Bounds from closed walks for the mass-imbalanced Hubbard model on a chain with four-rings, hexagons and five sites per cell at n = 1

Spin-½ electrons move on an infinite one-dimensional lattice with sites A, B, C, D and E in each cell. Each cell's bonds, with the far end's cell offset in brackets, are of four types:
  α: A–B
  β: A–C, A–E(1)
  γ: B–E, B–C(1)
  δ: D–E, D–C(1)
Coordination numbers are 3 for A, B, C and E, and 2 for D.

  H = Σ_bonds [−t↑ T↑_ij − t↓ T↓_ij] + Σ_sites U d_i,

with T↑_ij = c†_i↑ c_j↑ + h.c., T↓_ij = c†_i↓ c_j↓ + h.c., n_i = n_i↑ + n_i↓ and d_i = n_i↑ n_i↓. Here t↑ = 1, t↓ = 0.5 and U = 8. There is n = 1 electron per site, with any magnetization, and e is the ground-state energy per site. What do closed walks prove about e and ⟨d⟩?

Bounds are rounded outwards (lower ones down, upper ones up). Gaps come from the printed bounds, as does the percentage after “at least”, which is rounded down.

The Langer–Mattis bound. The lattice is bipartite, so averaging over particle–hole conjugation makes every ⟨n_iσ⟩ = ½. Then b_iσ = (2n_i,−σ − 1)c_iσ has {b, b†} = 1 and ⟨{c, b†}⟩ = 0, so c and b obey Pauli's principle as two orbitals would. Since d = (c†b + b†c)/4 + n_σ/2, H is quadratic in them apart from U/4 per site, and a level ε of the spin-up hopping matrix gives the block [[ε, 4/3], [4/3, 0]] for spin up and 0.5 times that for spin down, with U shared in the ratio of the hoppings. Filling the negative levels gives
  e ≥ 2 − avg √(0.5625ε² + 4),
where avg is the mean over that matrix's spectrum. The Fermi sea of the mean hopping in a staggered magnetic field ±Δ has ⟨d_i⟩ = ¼ − m_i², m_i being its staggered shift of ⟨n_i↑⟩. With |U|m² ≥ 2Δm − Δ²/|U|,
  e ≤ 2 + Δ²/8 − avg √(0.5625ε² + Δ²).

At wave number k the levels solve ε⁵ − 7ε³ + (4 cos k)ε² + (6 − 4 cos 2k)ε = 0. Let w count the walks of j steps to each site. Then Σw², averaged over the start, is M_2j = avg ε^2j.
  From A, by j:
    1: 1 on B, C, E(1). Σw² = 3.
    2: 3 on A; 1 on B(−1), D(−1), E, B(1), C(1), D(1). Σw² = 15.
    3: 5 on B, C, E(1); 2 on A(−1), E(−1), D, A(1), C(2). Σw² = 95.
    4: 15 on A; 9 on B(−1), E, B(1), C(1); 7 on D(−1), D(1); 2 on A(−2), C(−1), A(2), E(2). Σw² = 663.
    5: 33 on B; 31 on C, E(1); 20 on A(−1), A(1); 18 on E(−1), D, C(2); 4 on B(−2), B(2); 2 on C(−2), D(−2), D(2), E(3). Σw² = 4831.
  From B, by j:
    1: 1 on A, E, C(1). Σw² = 3.
    2: 3 on B; 2 on D; 1 on A(−1), C, A(1), E(1). Σw² = 17.
    3: 6 on E, C(1); 5 on A; 2 on B(−1), B(1); 1 on C(−1), D(−1), D(1), E(2). Σw² = 109.
    4: 17 on B; 12 on D; 9 on A(−1), A(1); 8 on C, E(1); 3 on E(−1), C(2); 1 on B(−2), D(−2), B(2), D(2). Σw² = 745.
    5: 38 on E, C(1); 33 on A; 20 on B(−1), B(1); 11 on C(−1), D(−1), D(1), E(2); 4 on A(−2), A(2); 2 on E(−2), C(3). Σw² = 5301.
  From C (and likewise E), by j:
    1: 1 on B(−1), D(−1), A. Σw² = 3.
    2: 3 on C; 2 on E(−1); 1 on A(−1), B, E(1). Σw² = 16.
    3: 6 on B(−1); 5 on D(−1), A; 2 on A(−2), E; 1 on C(−1), B(1), C(1), D(1). Σw² = 98.
    4: 16 on C; 13 on E(−1); 9 on A(−1); 8 on B; 7 on E(1); 3 on B(−2), D; 2 on C(−2), A(1), C(2); 1 on D(−2). Σw² = 650.
    5: 38 on B(−1); 31 on A; 29 on D(−1); 20 on E; 18 on A(−2); 13 on C(−1), C(1); 11 on B(1); 9 on D(1); 4 on E(−2); 2 on B(−3), D(−3), A(2), E(2). Σw² = 4542.
  From D, by j:
    1: 1 on E, C(1). Σw² = 2.
    2: 2 on B, D; 1 on A(−1), A(1). Σw² = 10.
    3: 5 on E, C(1); 2 on A; 1 on B(−1), C(−1), B(1), E(2). Σw² = 58.
    4: 12 on B; 10 on D; 7 on A(−1), A(1); 3 on C, E(1); 1 on B(−2), D(−2), E(−1), B(2), C(2), D(2). Σw² = 366.
    5: 29 on E, C(1); 18 on A; 11 on B(−1), B(1); 9 on C(−1), E(2); 4 on D(−1), D(1); 2 on A(−2), E(−2), A(2), C(3). Σw² = 2458.
Carried on to j = 6, this gives M_2 = (3 + 3 + 2 × 3 + 2)/5 = 2.8, M_4 = (15 + 17 + 2 × 16 + 10)/5 = 14.8, M_6 = (95 + 109 + 2 × 98 + 58)/5 = 91.6, M_8 = (663 + 745 + 2 × 650 + 366)/5 = 614.8, M_10 = 4334.8 and M_12 = 31574.8.

In x = ε², the square root has negative even derivatives and positive odd ones. So Gauss's quadrature overestimates its mean, and Radau's, with an extra node at x = 0, underestimates it.
  One Gauss node, at M_2: e ≥ 2 − √(0.5625 × 2.8 + 4) ≥ −0.3612.
  One Radau node, at M_4/M_2 = 37/7 with weight M_2²/M_4 = 98/185, and Δ = 3.8: 2 + 1.805 − (87/185) × 3.8 − (98/185)√(0.5625 × 37/7 + 14.44) gives e ≤ −0.1925.
More nodes are zeros of the orthogonal polynomials P_(j+1) = εP_j − a_j P_(j−1), with a_j = 2.8, 87/35, 390/203, 966/377, 1624/897, 741/322. Each sum is of weight × square root, and its bound is certified from unrounded values.
  Gauss, to M_6: 29x² − 209x + 156 = 0 at 0.84564 and 6.36126; 0.64567 × 2.11558 + 0.35433 × 2.75285 ≈ 2.34138, so e ≥ −0.3414.
  Radau, to M_8, Δ = 3.8: 13x² − 127x + 246 = 0 at 2.66282 and 7.10641; 0.33659 × 3.80000 + 0.43084 × 3.99222 + 0.23257 × 4.29387 ≈ 3.99768, so e ≤ −0.1926.
  Gauss, to M_10: 69x³ − 799x² + 2206x − 672 = 0 at 0.34691, 3.75369 and 7.47911; 0.47010 × 2.04820 + 0.35600 × 2.47213 + 0.17390 × 2.86479 ≈ 2.34112, so e ≥ −0.3412.
  Radau, to M_12, Δ = 3.8: 42x³ − 583x² + 2287x − 2238 = 0 at 1.47296, 4.68292 and 7.72507; 0.27507 × 3.80000 + 0.31306 × 3.90750 + 0.27707 × 4.13209 + 0.13480 × 4.33421 ≈ 3.99768, so e ≤ −0.1926.
Walks of 16, 24 or 32 steps give −0.3412 ≤ e ≤ −0.1926, in <0.1 s. By Radau's rule the lower formula is at most −0.3411.

Anderson's bound instead spreads one cell of H − μN over equivalent terms of an operator h on the sites A0 B0 D0 E0 A1 C1 (I) and A0 B0 C0 B1 D1 E1 (II), numbered from 1, and takes its lowest level over all particle numbers. Sites are named by position, so B1 is site B of cell 1. The best weights, at μ = 4, round to
  h on I = −0.23 T↓_12 − 0.37 T↓_56 − 0.3 T↓_24 − 0.61 T↓_26 − 0.25 T↓_34 − 0.64 T↓_36 − 0.46 T↑_12 − 0.68 T↑_56 − 0.57 T↑_24 − 1.23 T↑_26 − 0.57 T↑_34 − 1.21 T↑_36 + 0.04 d_1 + 0.05 d_5 + 7.62 d_2 + 0.82 d_4 + 11.11 d_6 + 7.72 d_3 − 0.02 n_1 − 0.02 n_5 − 3.81 n_2 − 0.41 n_4 − 5.55 n_6 − 3.86 n_3.
  h on II = −0.27 T↓_12 − 0.25 T↓_13 − 0.38 T↓_16 − 0.09 T↓_46 − 0.11 T↓_56 − 0.54 T↑_12 − 0.52 T↑_13 − 0.8 T↑_16 − 0.2 T↑_46 − 0.22 T↑_56 + 7.91 d_1 + 0.4 d_2 − 0.02 d_4 + 0.34 d_3 + 3.73 d_6 + 0.28 d_5 − 3.96 n_1 − 0.2 n_2 + 0.01 n_4 − 0.17 n_3 − 1.87 n_6 − 0.14 n_5.
With 0, 1, 2, … electrons the lowest levels are about 0.00, −6.70, −10.65, −13.99, −14.48, −14.54, −14.595, −14.54, −14.47, −13.98, −10.64, −6.69, 0.02 on I; 0.00, −4.35, −6.19, −6.48, −6.64, −6.785, −6.786, −6.785, −6.64, −6.48, −6.19, −4.36, −0.02 on II. The proved minima give e ≥ [−14.5954 − 6.7865 + 4 × 5]/5 ≥ −0.2764.
Below, U varies, and the best bounds' gap is relative to |upper bound|.
U | Langer–Mattis | cluster | upper bound | gap
2 | −0.7232 | −0.7439 | −0.5992 | 21%
4 | −0.5384 | −0.5044 | −0.3626 | 39%
8 | −0.3412 | −0.2764 | −0.1926 | 44%
16 | −0.1886 | −0.1383 | −0.0979 | 41%
32 | −0.0974 | −0.0685 | −0.0490 | 40%
The cluster is better at U = 4, 8, 16 and 32. At large U the two formulas tend to −3.15/|U| and −1.575/|U|.

At U = 8, a matrix-product state of bond dimension 100 improves the upper bound to −0.2417, so at least 33% of the gap between the two 32-step bounds lies on the upper side. Thus −0.2764 ≤ e ≤ −0.2417. The lower bound comes from the cluster, as worked above. Since e is concave in U with slope ⟨d⟩, the chord to U = 16 gives ⟨d⟩ ≥ (−0.1383 + 0.2417)/8 ≥ 0.012, and that to U = 4 gives ⟨d⟩ ≤ (−0.2417 + 0.5044)/4 ≤ 0.066. Uncertified, the lower formula's slope is 0.033, and the best trial state has 0.027.